When does the tail 1/r⁸ + 1/r¹² outside a hard core first bind in the d wave? Pointwise and averaged bounds

Take H = −∇² − g v(r) (ħ = 1, mass ½) in the continuum in three dimensions, with v(r) = 1/r⁸ + 1/r¹² outside a hard core at r = 1, where the wavefunction vanishes. Bound states with ℓ = 2 appear at g = g₁, g₂, …. Write the radial function at zero energy as f/r³, and bound g₁ by iterating from f₀ = 1. Compare the start 1 − 1/r, and the case of ℓ = 3.

Bounds are rounded outwards (lower ones down, upper ones up), and Temple's parameter ρ is rounded down. Errors and gaps come from the printed numbers.

Let h = Gf be the bounded solution of −h″ + 4h′/r = v f with h(1) = 0. G has a positive kernel and eigenvalues 1/gⱼ, so g₁ lies between the extremes of f/Gf for any positive f (Collatz–Wielandt). Put fₙ₊₁ = Gfₙ.

v f₀ = 1/r⁸ + 1/r¹²
f₁ = 6/275 − 1/(66r⁶) − 1/(150r¹⁰)
f₀/f₁ has its minimum 1/(6/275) = 275/6 ≈ 45.833 at r = ∞, and diverges at r = 1. Indeed f₀ − (275/6)f₁ = z⁶(25 + 11z⁴)/36 ≥ 0, with z = 1/r. Then f₂, f₃ and f₄ are found in the same way, but not written out.

G is symmetric, so aᵢ₊ⱼ = ∫₁^∞ v fᵢ fⱼ dr/r⁴ depends only on i + j, and each aₖ/aₖ₊₁ is a Rayleigh quotient above g₁.
a₀ = 1/11 + 1/15 = 26/165 ≈ 0.1575758
a₁ = 6/3025 + 2/1375 − 1/1122 − 2/1925 − 1/3750 = 33508/26998125 ≈ 0.001241123, a₀/a₁ = 2127125/16754 ≈ 126.9622
a₂ ≈ 0.000014333147, a₁/a₂ ≈ 86.59112
a₃ ≈ 1.7525920×10⁻⁷, a₂/a₃ ≈ 81.78257
a₄ ≈ 2.1707757×10⁻⁹, a₃/a₄ ≈ 80.73575

Temple's inequality needs a number ρ ≤ g₂. Here Tr G = ∫₁^∞ r v (1 − 1/r⁵) dr/5 = 6/275 ≈ 0.021818, so g₁ ≤ a₁/a₂ ≤ 86.6 gives g₂ ≥ 1/(6/275 − 1/86.6) ≥ 97.3. Likewise Tr G² = 276923/1619887500 ≈ 0.00017095 gives g₂ ≥ 163. With ρ = 163, g₁ ≥ (ρaₖ₊₁ − aₖ)/(ρaₖ₊₂ − aₖ₊₁) if the numerator is positive, and k = 0 gives about 0.0447273/0.00109518. The row for fₙ gives the extremes of fₙ₋₁/fₙ, and then Temple's lower and Rayleigh's upper bound from the unrounded moments up to a₂ₙ, each pair with its relative gap.

iterate | least ratio | greatest | gap/g₁ | Temple | Rayleigh | gap/g₁
f₁ | 45.8 | none | open | 40.8 | 86.6 | 57%
f₂ | 67.4 | 127.0 | 74% | 79.70 | 80.74 | 1.3%
f₃ | 76.0 | 86.6 | 13% | 80.332 | 80.401 | 0.086%
f₄ | 79.0 | 81.8 | 3.5% | 80.3710 | 80.3763 | 0.0066%

A validated node count gives 80.37418 < g₁ < 80.37419, and g₂ ≈ 289.6. Measured from the middle of that interval, the last step divided the least ratio's error by 3.2 and Rayleigh's by 13. Knowing g₂ ≥ 289 would raise Temple's bound at f₂ to 80.329, and cut its error from 0.84% to 0.056%.

Starting instead from f₀ = 1 − 1/r:
v f₀ = 1/r⁸ − 1/r⁹ + 1/r¹² − 1/r¹³
f₁ = 391/92400 − 1/(66r⁶) + 1/(84r⁷) − 1/(150r¹⁰) + 1/(176r¹¹)
f₀/f₁ has an interior minimum just above 75 at r ≈ 1.1, and has its maximum 1/(391/92400) = 92400/391 ≈ 236.32 at r = ∞. Then f₂ is found in the same way, but not written out.
a₀ = 1/11 − 1/6 + 1/13 + 1/15 − 1/8 + 1/17 = 161/97240 ≈ 0.001655697
a₁ ≈ 0.000020351686, a₀/a₁ ≈ 81.35430
a₂ ≈ 2.5253801×10⁻⁷, a₁/a₂ ≈ 80.58861
So a₁/a₂ gives g₁ ≤ 80.59, an error of 0.27% instead of 7.7%, and f₁/f₂ lies between 78.5 and 88.0, a gap of 12% instead of 74%.

For ℓ = 3, the radial function is f/r⁴, −h″ + 6h′/r = v f with h(1) = 0, and aᵢ₊ⱼ = ∫₁^∞ v fᵢ fⱼ dr/r⁶. From f₀ = 1:
v f₀ = 1/r⁸ + 1/r¹²
f₁ = 62/3315 − 1/(78r⁶) − 1/(170r¹⁰)
f₀/f₁ has its minimum 1/(62/3315) = 3315/62 ≈ 53.468 at r = ∞, and diverges at r = 1. Indeed f₀ − (3315/62)f₁ = z⁶(85 + 39z⁴)/124 ≥ 0, with z = 1/r. Then f₂ is found in the same way, but not written out.
a₀ = 1/13 + 1/17 = 30/221 ≈ 0.1357466
a₁ = 62/43095 + 62/56355 − 1/1482 − 62/76245 − 1/4590 = 480068/576274959 ≈ 0.0008330537, a₀/a₁ = 39113685/240034 ≈ 162.9506
a₂ ≈ 7.674953×10⁻⁶, a₁/a₂ ≈ 108.5419
a₃ ≈ 7.547248×10⁻⁸, a₂/a₃ ≈ 101.6921
a₄ ≈ 7.540029×10⁻¹⁰, a₃/a₄ ≈ 100.0957
Tr G² ≈ 0.00011390 and g₁ ≤ a₁/a₂ ≤ 108.55 allow ρ = 185. Temple's quotient at f₂ is about (6.28746×10⁻⁶)/(6.40181×10⁻⁸), so the moments give 98.2 ≤ g₁ ≤ 100.10, while f₁/f₂ lies between 80.6 and 163.0. These gaps are 1.9% and 83% of the node count's g₁ ≈ 99.48.